Order of two Bloch levels at Γ in a simple cubic lattice with space group P4̄3n

A particle in the infinite continuum has H = −∇² + V, with

V = 2 C₁ − 0.8 C₂
C₁ = sin 2x sin y sin z + cyclic
C₂ = cos 3x cos 2y − cos 3x cos 2z + cyclic

Lengths are in units of a/2π and energies of (2πħ/a)²/2m, for a cube of side a. Reciprocal vectors G = (h, j, l) have integer entries, and |G|² = h² + j² + l².

At Bloch vector k = (0, 0, 0), sector A is odd under (x, y, z) → (−y + π, −x + π, z + π), (−z + π, y + π, −x + π) and (z + π, y + π, x + π). Sector B is even under (z + π, y + π, x + π) and (−y + π, x + π, −z + π). Bound their lowest levels, E_A and E_B, and Δ = E_B − E_A. “+ cyclic” adds the two images, under x → y → z → x, of all the terms before it in its sum.

Bounds are rounded outwards (lower ones down, upper ones up), and each term in a sum's upper bound is rounded up. Percentages, and bounds on Δ for this V, come from the printed numbers.

Term by term V ≥ −(2×3 + 0.8×6) = −10.8, and subdividing the cell proves V ≥ v = −3.9.

Sector A has symmetrized waves of kinetic energy 1, 3, 3, …, of which seven are needed.

function | kinetic energy t | mean square
f₁ = cos x + cos y + cos z | 1 | 3/2
f₂ = sin x sin y sin z | 3 | 1/8
f₃ = sin 2x sin 2y sin z + cyclic | 9 | 3/8
f₄ = cos 3x cos y − cos 3x cos z + cyclic | 10 | 3/2
f₅ = sin 3x sin y sin z + cyclic | 11 | 3/8
f₆ = cos 3x cos 2y cos z − cos 3x cos y cos 2z + cyclic | 14 | 3/4
f₇ = cos 4x cos 2y − cos 4x cos 2z + cyclic | 20 | 3/2

C₁f₁ = (3/2) f₂ + f₃ + (1/2) f₅
C₂f₁ = (1/2) f₄ + f₆ + (1/2) f₇
Vf₁ = 3 f₂ + 2 f₃ − 0.4 f₄ + f₅ − 0.8 f₆ − 0.4 f₇

So f₁ has energy θ = 1, and squared couplings (after normalization) w₂ = 3²/12 = 0.75, w₃ = 2²/4 = 1, w₄ = 0.4² = 0.16, w₅ = 1²/4 = 0.25, w₆ = 0.8²/2 = 0.32 and w₇ = 0.4² = 0.16. W = V − v is nonnegative with mean 3.9 in f₁, so Cauchy–Schwarz gives W ≥ |Wf₁⟩⟨Wf₁|/⟨f₁, Wf₁⟩ (Aronszajn). This rank-one term lifts the lowest level of −∇² + v from −2.9 to at least E, for any E between that and the next level, −0.9, at which Σ w/(t + v − E) ≤ 3.9²/(E + 2.9) − 3.9. At E = −1.08 the left side is 0.75/0.18 + 1/6.18 + 0.16/7.18 + 0.25/8.18 + 0.32/11.18 + 0.16/17.18 ≤ 4.167 + 0.162 + 0.023 + 0.031 + 0.029 + 0.010 = 4.422 and the right is at least 4.457, so E_A ≥ −1.08. V averages 0 in f₂, so f₁ + u f₂ has energy (1 + 0.5 u + 0.25 u²)/(1 + (1/12) u²), and u = −1.3 gives E_A ≤ 0.68.

Sector B starts at t = 0, 2, 4, …, of which three are needed.

function | t | mean square
g₁ = 1 | 0 | 1
g₂ = sin 2x sin y sin z + cyclic | 6 | 3/8
g₃ = cos 3x cos 2y − cos 3x cos 2z + cyclic | 13 | 3/2

C₁g₁ = g₂
C₂g₁ = g₃
Vg₁ = 2 g₂ − 0.8 g₃

Here θ = 0, and w₂ = 2²×(3/8) = 1.5 and w₃ = 0.8²×(3/2) = 0.96. Now W has mean 3.9, and E = −1.91 lies between −3.9 and −1.9. The sum is 1.5/4.01 + 0.96/11.01 ≤ 0.375 + 0.088 = 0.463, against 3.9²/1.99 − 3.9 ≥ 3.743, so E_B ≥ −1.91. V averages 0 in g₂, so g₁ + u g₂ has energy (1.5 u + 2.25 u²)/(1 + 0.375 u²), and u = −0.32 gives E_B ≤ −0.24.

So far −2.59 ≤ Δ ≤ 0.84, which leaves the order open. Now let P project on a sector's n functions of least kinetic energy, listed above or not. Ritz's upper bound ignores the rest. Schur's lower bound keeps the couplings to them, but lowers V to −3.9 among them. Aronszajn's lowers W = V + 3.9 ≥ 0 to WP(PWP)⁻¹PW, and also bounds the second level, which Temple's inequality needs.

sector | n | Ritz (upper) | Schur | Aronszajn | Temple | (upper − best lower)/splitting | time
A | 1 | 1.00 | −1.28 | −1.08 | no bound | 269% | 5 ms
A | 3 | 0.68 | 0.21 | 0.29 | −4.36 | 50% | 6 ms
A | 7 | 0.52 | 0.39 | 0.40 | 0.04 | 16% | 4 ms
A | 16 | 0.448 | 0.433 | 0.433 | 0.342 | 1.9% | 6 ms
A | 39 | 0.43574 | 0.43552 | 0.43552 | 0.43253 | 0.028% | 11 ms
A | 87 | 0.4355424 | 0.4355409 | 0.4355409 | 0.4355067 | 0.00019% | 28 ms
B | 1 | 0.00 | −1.91 | −1.91 | no bound | 247% | 4 ms
B | 3 | 0.00 | −0.72 | −0.57 | −2.46 | 74% | 5 ms
B | 7 | −0.26 | −0.37 | −0.37 | −0.78 | 14% | 6 ms
B | 18 | −0.3345 | −0.3385 | −0.3383 | −0.3706 | 0.49% | 6 ms
B | 40 | −0.33767 | −0.33780 | −0.33780 | −0.33989 | 0.017% | 13 ms
B | 91 | −0.33778686 | −0.33778727 | −0.33778727 | −0.33779934 | 5.3×10⁻⁵% | 29 ms

Hence −0.77332967 ≤ Δ ≤ −0.77332776, and B is lower. Among all the levels at this k (uncertified), E_A is band 2 and E_B is band 1.

First-order perturbation theory gives Δ = −1. Second order gives 1 − 0.75/2 − 1/8 − 0.16/9 − 0.25/10 − 0.32/13 − 0.16/19 ≈ 0.424 for A, which is provably too low, by about 1.5% of |Δ|. For B it gives 0 − 1.5/6 − 0.96/13 ≈ −0.324, which is provably too high, by about 1.8% of |Δ|.

By Hellmann–Feynman, ⟨C⟩ is a level's slope in that term's amplitude. Every term has mean 0 in f₁ and g₁. The means in the converged states are uncertified, and the last column is proved.

term | mean in state A | in state B | Δ without the term
C₁ | −0.50 | −0.28 | [−1.03, −1.02]
C₂ | 0.12 | 0.17 | [−0.755, −0.754]